A particle in a wavy disc with the harmonics 1, 2 and 4

A hard wall follows (0.6ρ cos t, ρ sin t), with ρ = 1 + 0.2 cos t + 0.1 cos 2t + 0.1 cos 4t. Bound the lowest eigenvalue λ of the continuum −∇² inside.

Bounds, including those on the sums u and v, are rounded outwards (lower ones down, upper ones up). Percentages come from the printed bounds.

The area is 0.618π, so Faber–Krahn gives λ ≥ 9.357. In polar coordinates, these two sums solve −∇²ψ = k²ψ exactly, for k = 3.11 and 3.23:

u = J₀(3.11r) + 0.46 J₁(3.11r) cos θ − 0.18 J₂(3.11r) cos 2θ − 0.51 J₃(3.11r) cos 3θ + 1.8 J₄(3.11r) cos 4θ − 2.4 J₅(3.11r) cos 5θ
v = J₀(3.23r) + 0.56 J₁(3.23r) cos θ − 0.16 J₂(3.23r) cos 2θ − 0.45 J₃(3.23r) cos 3θ + 1.5 J₄(3.23r) cos 4θ − 1.9 J₅(3.23r) cos 5θ

Along the part of the wall that symmetry doesn't repeat, with each term rounded to four decimals and left out if that gives zero:

t | r, θ | u on the wall | v on the wall
0° | 0.840, 0.0° | −0.1026 + 0.2150 − 0.0829 − 0.1212 + 0.1536 − 0.0569 = 0.0050 | −0.1483 + 0.2450 − 0.0753 − 0.1154 + 0.1447 − 0.0532 = −0.0025
15° | 0.844, 24.1° | −0.1085 + 0.1948 − 0.0555 − 0.0374 − 0.0170 + 0.0293 = 0.0057 | −0.1539 + 0.2216 − 0.0504 − 0.0356 − 0.0160 + 0.0274 = −0.0069
30° | 0.846, 43.9° | −0.1113 + 0.1531 − 0.0032 + 0.0818 − 0.1568 + 0.0453 = 0.0089 | −0.1567 + 0.1741 − 0.0029 + 0.0779 − 0.1476 + 0.0423 = −0.0129
45° | 0.859, 59.0° | −0.1294 + 0.1066 + 0.0395 + 0.1266 − 0.0920 − 0.0267 = 0.0246 | −0.1742 + 0.1205 + 0.0358 + 0.1204 − 0.0865 − 0.0249 = −0.0089
60° | 0.917, 70.9° | −0.2052 + 0.0591 + 0.0680 + 0.1211 + 0.0477 − 0.0827 = 0.0080 | −0.2463 + 0.0648 + 0.0610 + 0.1144 + 0.0446 − 0.0769 = −0.0384
75° | 0.993, 80.9° | −0.2886 + 0.0223 + 0.0831 + 0.0762 + 0.2084 − 0.0834 = 0.0180 | −0.3222 + 0.0229 + 0.0734 + 0.0713 + 0.1939 − 0.0772 = −0.0379
90° | 1.000, 90.0° | −0.2951 + 0.0875 + 0.2646 = 0.0570 | −0.3278 + 0.0771 + 0.2461 = −0.0046
105° | 0.892, 99.1° | −0.1742 − 0.0305 + 0.0813 − 0.0629 + 0.1497 + 0.0529 = 0.0163 | −0.2170 − 0.0340 + 0.0733 − 0.0596 + 0.1405 + 0.0492 = −0.0476
120° | 0.733, 109.1° | 0.0662 − 0.0818 + 0.0580 − 0.0757 + 0.0228 + 0.0308 = 0.0203 | 0.0191 − 0.0966 + 0.0535 − 0.0728 + 0.0216 + 0.0289 = −0.0463
135° | 0.626, 121.0° | 0.2554 − 0.1372 + 0.0288 − 0.0613 − 0.0309 + 0.0063 = 0.0611 | 0.2121 − 0.1658 + 0.0269 − 0.0594 − 0.0295 + 0.0060 = −0.0097
150° | 0.596, 136.1° | 0.3084 − 0.1929 − 0.0022 − 0.0362 − 0.0464 − 0.0091 = 0.0216 | 0.2669 − 0.2342 − 0.0021 − 0.0351 − 0.0444 − 0.0087 = −0.0576
165° | 0.599, 155.9° | 0.3037 − 0.2444 − 0.0386 + 0.0168 − 0.0052 − 0.0061 = 0.0262 | 0.2620 − 0.2966 − 0.0361 + 0.0163 − 0.0049 − 0.0058 = −0.0651
180° | 0.600, 180.0° | 0.3016 − 0.2676 − 0.0579 + 0.0553 + 0.0476 + 0.0122 = 0.0912 | 0.2598 − 0.3248 − 0.0542 + 0.0536 + 0.0455 + 0.0115 = −0.0086

A fine grid with a bound on the second derivative proves u ≥ 0.0031 and v ≤ −0.0022 on the whole wall. As v(0) = 1, a nodal domain of v lies inside, so λ ≤ 3.23² = 10.4329. If u were negative somewhere inside, that nodal domain would have the level 3.11², and so by Faber–Krahn an area of at least 0.5979π. For r ≤ 0.15, |Jₘ(x)| ≤ (x/2)ᵐ/m! gives u ≥ J₀(0.4665) − 0.114 > 0. The remaining area 0.5955π is too small. So u is positive, and by Barta λ ≥ 3.11² = 9.6721. Linear programs for the coefficients, which must leave a margin for the gaps in the grid, give:

highest order | lower | upper | gap/upper | time
0 | 5.6 | 16.3 | 66% | 0.2 s
1 | 5.7 | 11.7 | 51% | 0.3 s
2 | 8.3 | 11.3 | 27% | 0.3 s
4 | 9.3 | 10.7 | 13% | 0.3 s
7 | 9.79 | 10.32 | 5.1% | 0.5 s
11 | 9.93 | 10.14 | 2.1% | 0.9 s
17 | 9.98 | 10.10 | 1.2% | 1.5 s

The best lower bound, 9.98, beats Faber–Krahn by 6.7%.